Local energies for the quantum Fredrickson–Andersen model on a star with four arms

The bonds ⟨ij⟩ are 1–2, 1–3, 1–4, 1–5. Each site is 0 or 1 (excited, at energy δ), and at least one is excited. A site flips with amplitude −g times its number of excited neighbours. Enclose the lowest eigenvalue E₀ for
  (a) g = 2; δ = 3 on site 1 and −4 elsewhere
  (b) g = 3; δ = −4
  (c) g = 2; δ = 1

Bounds are rounded outwards (lower ones down, upper ones up). Percentages come from the rounded numbers as printed.

(a) No off-diagonal element is positive, so by Perron–Frobenius some ground state is nonnegative and has every symmetry. Up to the site permutations (2 3 4 5) and (2 3), the amplitudes (with their weights) are ψ₁ on 10000 (1), ψ₂ on 01000 (4), ψ₃ on 11000 (4), ψ₄ on 01100 (6), ψ₅ on 11100 (6), ψ₆ on 01110 (4), ψ₇ on 11110 (4), ψ₈ on 01111 (1), ψ₉ on 11111 (1). The weight w counts the configurations that share an amplitude. H is symmetric for the squared norm Σ wψ², and ⟨H⟩ = Σ wψ(Hψ)/Σ wψ². On the amplitudes, H acts as
  (Hψ)₁ = 3ψ₁ − 8ψ₃
  (Hψ)₂ = −4ψ₂ − 2ψ₃
  (Hψ)₃ = −2ψ₁ − 2ψ₂ − ψ₃ − 6ψ₅
  (Hψ)₄ = −8ψ₄ − 4ψ₅
  (Hψ)₅ = −4ψ₃ − 4ψ₄ − 5ψ₅ − 4ψ₇
  (Hψ)₆ = −12ψ₆ − 6ψ₇
  (Hψ)₇ = −6ψ₅ − 6ψ₆ − 9ψ₇ − 2ψ₉
  (Hψ)₈ = −16ψ₈ − 8ψ₉
  (Hψ)₉ = −8ψ₇ − 8ψ₈ − 13ψ₉
The row sums are −5, −6, −11, −12, −17, −18, −23, −24, −29, so E₀ ≥ −29 (Gershgorin).

For any positive ψ, the lowest level is a weighted average of the entry-by-entry ratios Hψ/ψ, as the overlap of ψ with that nonnegative ground state shows. So the least ratio is a lower bound (Barta), while ⟨H⟩ is an upper bound. ψ = (1, 1, 1, 1, 1, 1, 2, 6, 6) gives Hψ = (−5, −6, −11, −12, −21, −24, −42, −144, −142), with ratios of about −5, −6, −11, −12, −21, −24, −21, −24, −23.67. The least gives E₀ ≥ −24, and ⟨H⟩ = (−5 − 24 − 44 − 72 − 126 − 96 − 336 − 864 − 852)/(1 + 4 + 4 + 6 + 6 + 4 + 16 + 36 + 36) = −2419/113 ≤ −21.4070.

ψ = (1, 1, 1, 1, 2, 3, 5, 20, 19) gives Hψ = (−5, −6, −17, −16, −38, −66, −113, −472, −447), with ratios of about −5, −6, −17, −16, −19, −22, −22.6, −23.6, −23.53. The least gives E₀ ≥ −118/5 = −23.6, and ⟨H⟩ = (−5 − 24 − 68 − 96 − 456 − 792 − 2260 − 9440 − 8493)/(1 + 4 + 4 + 6 + 24 + 36 + 100 + 400 + 361) ≤ −23.1132.

Hence −23.6 ≤ E₀ ≤ −23.1132, a gap of 6.8% of the trial energy's depth below the best unsymmetrized configuration (at −16). Numerically (uncertified) E₀ ≈ −23.3532, so the lower bound has 51% of the slack.

(b) Now
  (Hψ)₁ = −4ψ₁ − 12ψ₃
  (Hψ)₂ = −4ψ₂ − 3ψ₃
  (Hψ)₃ = −3ψ₁ − 3ψ₂ − 8ψ₃ − 9ψ₅
  (Hψ)₄ = −8ψ₄ − 6ψ₅
  (Hψ)₅ = −6ψ₃ − 6ψ₄ − 12ψ₅ − 6ψ₇
  (Hψ)₆ = −12ψ₆ − 9ψ₇
  (Hψ)₇ = −9ψ₅ − 9ψ₆ − 16ψ₇ − 3ψ₉
  (Hψ)₈ = −16ψ₈ − 12ψ₉
  (Hψ)₉ = −12ψ₇ − 12ψ₈ − 20ψ₉
The row sums are −16, −7, −23, −14, −30, −21, −37, −28, −44, so E₀ ≥ −44.

ψ = (1, 1, 1, 1, 2, 2, 3, 4, 6) gives Hψ = (−16, −7, −32, −20, −54, −51, −102, −136, −204), with ratios −16, −7, −32, −20, −27, −25.5, −34, −34, −34. The least gives E₀ ≥ −34, and ⟨H⟩ = (−16 − 28 − 128 − 120 − 648 − 408 − 1224 − 544 − 1224)/(1 + 4 + 4 + 6 + 24 + 16 + 36 + 16 + 36) = −4340/143 ≤ −30.3496.

ψ = (1, 1, 2, 1, 3, 3, 7, 14, 20) gives Hψ = (−28, −10, −49, −26, −96, −99, −226, −464, −652), with ratios of about −28, −10, −24.5, −26, −32, −33, −32.29, −33.14, −32.6. The least gives E₀ ≥ −232/7 ≥ −33.1429, and ⟨H⟩ = (−28 − 40 − 392 − 156 − 1728 − 1188 − 6328 − 6496 − 13040)/(1 + 4 + 16 + 6 + 54 + 36 + 196 + 196 + 400) ≤ −32.3388.

Hence −33.1429 ≤ E₀ ≤ −32.3388, a gap of 6.5% of the trial energy's depth below the best unsymmetrized configuration (at −20). Numerically E₀ ≈ −32.5445, so the lower bound has 74% of the slack.

(c) Now
  (Hψ)₁ = ψ₁ − 8ψ₃
  (Hψ)₂ = ψ₂ − 2ψ₃
  (Hψ)₃ = −2ψ₁ − 2ψ₂ + 2ψ₃ − 6ψ₅
  (Hψ)₄ = 2ψ₄ − 4ψ₅
  (Hψ)₅ = −4ψ₃ − 4ψ₄ + 3ψ₅ − 4ψ₇
  (Hψ)₆ = 3ψ₆ − 6ψ₇
  (Hψ)₇ = −6ψ₅ − 6ψ₆ + 4ψ₇ − 2ψ₉
  (Hψ)₈ = 4ψ₈ − 8ψ₉
  (Hψ)₉ = −8ψ₇ − 8ψ₈ + 5ψ₉
The row sums are −7, −1, −8, −2, −9, −3, −10, −4, −11, so E₀ ≥ −11.

ψ = (4, 1, 4, 2, 4, 3, 5, 4, 6) gives Hψ = (−28, −7, −26, −12, −32, −21, −34, −32, −42), with ratios −7, −7, −6.5, −6, −8, −7, −6.8, −8, −7. The least gives E₀ ≥ −8, and ⟨H⟩ = (−112 − 28 − 416 − 144 − 768 − 252 − 680 − 128 − 252)/(16 + 4 + 64 + 24 + 96 + 36 + 100 + 16 + 36) = −695/98 ≤ −7.0918.

ψ = (8, 2, 8, 4, 9, 7, 11, 10, 14) gives Hψ = (−56, −14, −58, −28, −65, −45, −80, −72, −98), with ratios of about −7, −7, −7.25, −7, −7.22, −6.43, −7.27, −7.2, −7. The least gives E₀ ≥ −80/11 ≥ −7.2728, and ⟨H⟩ = (−448 − 112 − 1856 − 672 − 3510 − 1260 − 3520 − 720 − 1372)/(64 + 16 + 256 + 96 + 486 + 196 + 484 + 100 + 196) = −6735/947 ≤ −7.1119.

Hence −7.2728 ≤ E₀ ≤ −7.1119, a gap of 2.0% of the trial energy's depth below the best unsymmetrized configuration (at 1). Numerically E₀ ≈ −7.1182, so the lower bound has 96% of the slack.